Lehmann's bounds on two ¹Σg⁺ and two ³Σu⁺ levels of Li₂⁴⁺ at R = 0.5 bohr

Two electrons move in the continuum around fixed nuclei: Li(1) and Li(2) are a distance R apart, where R = 0.5. In atomic units Ĥ = h₁ + h₂ + 1/r₁₂, with h = −∇²/2 − 3/r_Li(1) − 3/r_Li(2). Energies omit the nuclear repulsion, 9/0.5 = 18. The point group is D∞h, of whose rotations about the z axis only multiples of 45° are used to sort the states. In each of the sectors ¹Σg⁺ (totally symmetric) and ³Σu⁺ (transforming like z), the levels are E₀ ≤ E₁ ≤ …, with each multiplet counted once. Enclose the lowest few together.

Energy bounds are rounded outwards (lower ones and ρ down, upper ones up), and certified gaps are rounded up. Heights above E₀ and their percentages come from the printed bounds.

The states of h below −0.91 are counted by the eigenvalues above 1 of its Birman–Schwinger kernel. Expanding that in 1300 Sturmians, with a bound on the rest, shows that eigenvalue number 31 is at most 0.924, so there are only 30: 6×σg + 4×σu + 4×πu + 2×πg + 2×δg + δu + φu. Gaussian orbitals |i⟩ approximate those, and 2×πu + σu + δg + πg + 2×σg more, marked °, allow for correlation. Bounds on their residuals prove h ≥ Σ eᵢ|i⟩⟨i| − 0.91(1 − P), where P projects on all 41. These are the main ones used below, with their radius about the centre of charge and their e:

orbital | √⟨r²⟩ | e
1σg | 0.452 | −11.242
1σu | 0.746 | −5.609
2σg | 1.38 | −3.498
2σu | 2.0 | −2.254
3σg | 1.8 | −2.064
4σg | 2.8 | −1.685
3σu | 3.8 | −1.224
5σg | 3.6 | −1.153
4σu | 3.1 | −1.134
5σu° | 1.5 | 0.025

Without repulsion a configuration has its bare energy, the sum of its e. A state with an electron outside P is only known to lie above −11.242 − 0.91 = −12.152, a ceiling on every bound from these orbitals. Bazley's projection restores part of the repulsion: by Cauchy–Schwarz, 1/r₁₂ is at least the operator that is (Q r₁₂ Q)⁻¹ on a set Q of configurations and 0 elsewhere, so that replacement lowers every level.

Alone in Q, a configuration is lifted by 1/⟨r₁₂⟩, which is less than its true ⟨1/r₁₂⟩, while the others stay at their bare energies. The lowest few are:

sector | configuration | bare | ⟨r₁₂⟩ | bare + 1/⟨r₁₂⟩ | ⟨1/r₁₂⟩
¹Σg⁺ | (1σg)² | −11.242 − 11.242 = −22.484 | 0.5801 | −20.76 | 2.27
¹Σg⁺ | 1σg 2σg | −11.242 − 3.498 = −14.740 | 1.342 | −13.99 | 1.03
¹Σg⁺ | 1σg 3σg | −11.242 − 2.064 = −13.306 | 1.723 | −12.73 | 0.710
¹Σg⁺ | 1σg 4σg | −11.242 − 1.685 = −12.927 | 2.703 | −12.56 | 0.513
¹Σg⁺ | 1σg 5σg | −11.242 − 1.153 = −12.395 | 3.429 | −12.10 | 0.393
³Σu⁺ | 1σg 1σu | −11.242 − 5.609 = −16.851 | 0.9001 | −15.74 | 1.30
³Σu⁺ | 1σg 2σu | −11.242 − 2.254 = −13.496 | 1.910 | −12.97 | 0.645
³Σu⁺ | 1σg 3σu | −11.242 − 1.224 = −12.466 | 3.560 | −12.19 | 0.367
³Σu⁺ | 1σg 4σu | −11.242 − 1.134 = −12.376 | 2.996 | −12.04 | 0.380
³Σu⁺ | 1σg 5σu° | −11.242 + 0.025 = −11.217 | 1.151 | −10.35 | 1.43

That projection supplies a ρ ≤ Eₙ. Take the lowest n Ritz functions ψ of K correlated Gaussians, with upper bounds λ and residuals r = (Ĥ − λ)ψ. If their matrix of (Ĥ − x)(Ĥ − ρ) has k negative eigenvalues, then at least k levels lie between x and ρ, so Eₙ₋ₖ > x. That is Lehmann's bound. Even with half its kinetic energy, h is certified to stay above −16.6. So with T the electrons' kinetic energy and any s > 0, Ĥ + c ≥ (T + s)/2 for c = 33.2 + s/2. Dividing the product by Ĥ + c gives a weighted bound, in which (ρ + c)μ takes the place of ‖r‖² when x is near λ, for a certified μ ≥ 2⟨r|(T + s)⁻¹|r⟩. For comparison, "one by one" estimates the gap from applying that to single functions from the top down, each taking as its ρ the better of the result for the level above and Bazley's bound on it.

¹Σg⁺ has 8·9/2 (σg⊗σg) + 5·6/2 (σu⊗σu) + 6·7/2 (πu⊗πu) + 3·4/2 (πg⊗πg) + 3·4/2 (δg⊗δg) + 1·2/2 (δu⊗δu) + 1·2/2 (φu⊗φu) = 86 configurations. With Q made from the lowest orbitals:

orbitals | size of Q | E₀ ≥ | E₁ ≥ | E₂ ≥
1 | 1 | −20.761 | −14.740 | −13.306
2 | 2 | −20.727 | −14.740 | −13.306
4 | 3 | −20.715 | −14.740 | −13.306
5 | 5 | −20.673 | −13.954 | −13.306
7 | 10 | −20.665 | −13.950 | −12.927
13 | 14 | −20.660 | −13.950 | −12.927
18 | 28 | −20.647 | −13.921 | −12.705
30 | 49 | −20.640 | −13.913 | −12.704
35 | 62 | −20.598 | −13.904 | −12.703
41 | 86 | −20.446 | −13.825 | −12.683

Take n = 2, ρ = −12.683, s = 10 and c = 38.2. In brackets is each Ritz value's gap to its weighted lower bound, with both rounded outwards:

K | λ₀ | λ₁ | seconds
8 | −20.275 (0.265) | −13.745 (1.860) | 0.3
16 | −20.308 (0.055) | −13.781 (0.283) | 0.5
32 | −20.3137 (0.0074) | −13.786 (0.057) | 1.2
64 | −20.31454 (0.00055) | −13.7873 (0.0041) | 4.1
128 | −20.314598 (0.000041) | −13.78744 (0.00033) | 13
256 | −20.3146023 (0.0000044) | −13.787451 (0.000035) | 52

At K = 256, the certified gaps compare with the estimates from the matrix's diagonal alone:

level | ‖r‖²/(ρ − λ) | unweighted gap | μ(ρ + c)/(ρ − λ) | weighted gap | one by one
E₀ | 0.579/7.6316023 ≈ 0.076 | 0.077 | 1.28×10⁻⁶·25.517/7.6316023 ≈ 4.3×10⁻⁶ | 0.0000044 | 4.8×10⁻⁶
E₁ | 0.519/1.104451 ≈ 0.47 | 0.47 | 1.48×10⁻⁶·25.517/1.104451 ≈ 3.4×10⁻⁵ | 0.000035 | 3.4×10⁻⁵

level | leading configurations (uncertified) | best enclosure | height above E₀
E₀ | (1σg)² 99% | [−20.3146067, −20.3146023] | —
E₁ | 1σg 2σg 95% | [−13.787486, −13.787451] | [6.5271163, 6.5271557] (±0.00030%)

³Σu⁺ has 8·5 (σg⊗σu) + 6·3 (πu⊗πg) + 3·1 (δg⊗δu) = 61 configurations. With Q made from the lowest orbitals:

orbitals | size of Q | E₀ ≥ | E₁ ≥ | E₂ ≥
2 | 1 | −15.741 | −13.496 | −12.466
5 | 2 | −15.722 | −13.496 | −12.466
7 | 6 | −15.700 | −12.956 | −12.466
13 | 8 | −15.699 | −12.954 | −12.466
18 | 19 | −15.688 | −12.937 | −12.376
30 | 34 | −15.687 | −12.936 | −12.159
35 | 43 | −15.660 | −12.908 | ceiling
41 | 61 | −15.605 | −12.900 | ceiling

Take n = 2, ρ = −12.152, s = 10 and c = 38.2. In brackets is each Ritz value's gap to its weighted lower bound, with both rounded outwards:

K | λ₀ | λ₁ | seconds
8 | −15.496 (6.860) | −12.725 (4.021) | 0.5
16 | −15.566 (0.284) | −12.857 (2.196) | 1.1
32 | −15.579 (0.038) | −12.885 (0.200) | 2.3
64 | −15.5817 (0.0033) | −12.887 (0.019) | 4.6
128 | −15.58191 (0.00047) | −12.8880 (0.0029) | 14
256 | −15.581937 (0.000051) | −12.88811 (0.00040) | 51

At K = 256, the certified gaps compare with the estimates from the matrix's diagonal alone:

level | ‖r‖²/(ρ − λ) | unweighted gap | μ(ρ + c)/(ρ − λ) | weighted gap | one by one
E₀ | 0.655/3.429937 ≈ 0.19 | 0.20 | 6.69×10⁻⁶·26.048/3.429937 ≈ 5.1×10⁻⁵ | 0.000051 | 6.3×10⁻⁵
E₁ | 0.686/0.73611 ≈ 0.93 | 0.94 | 1.12×10⁻⁵·26.048/0.73611 ≈ 0.00040 | 0.00040 | 0.00040

level | leading configurations (uncertified) | best enclosure | height above E₀
E₀ | 1σg 1σu 99% | [−15.581988, −15.581937] | —
E₁ | 1σg 2σu 95% | [−12.88851, −12.88811] | [2.693427, 2.693878] (±0.0084%)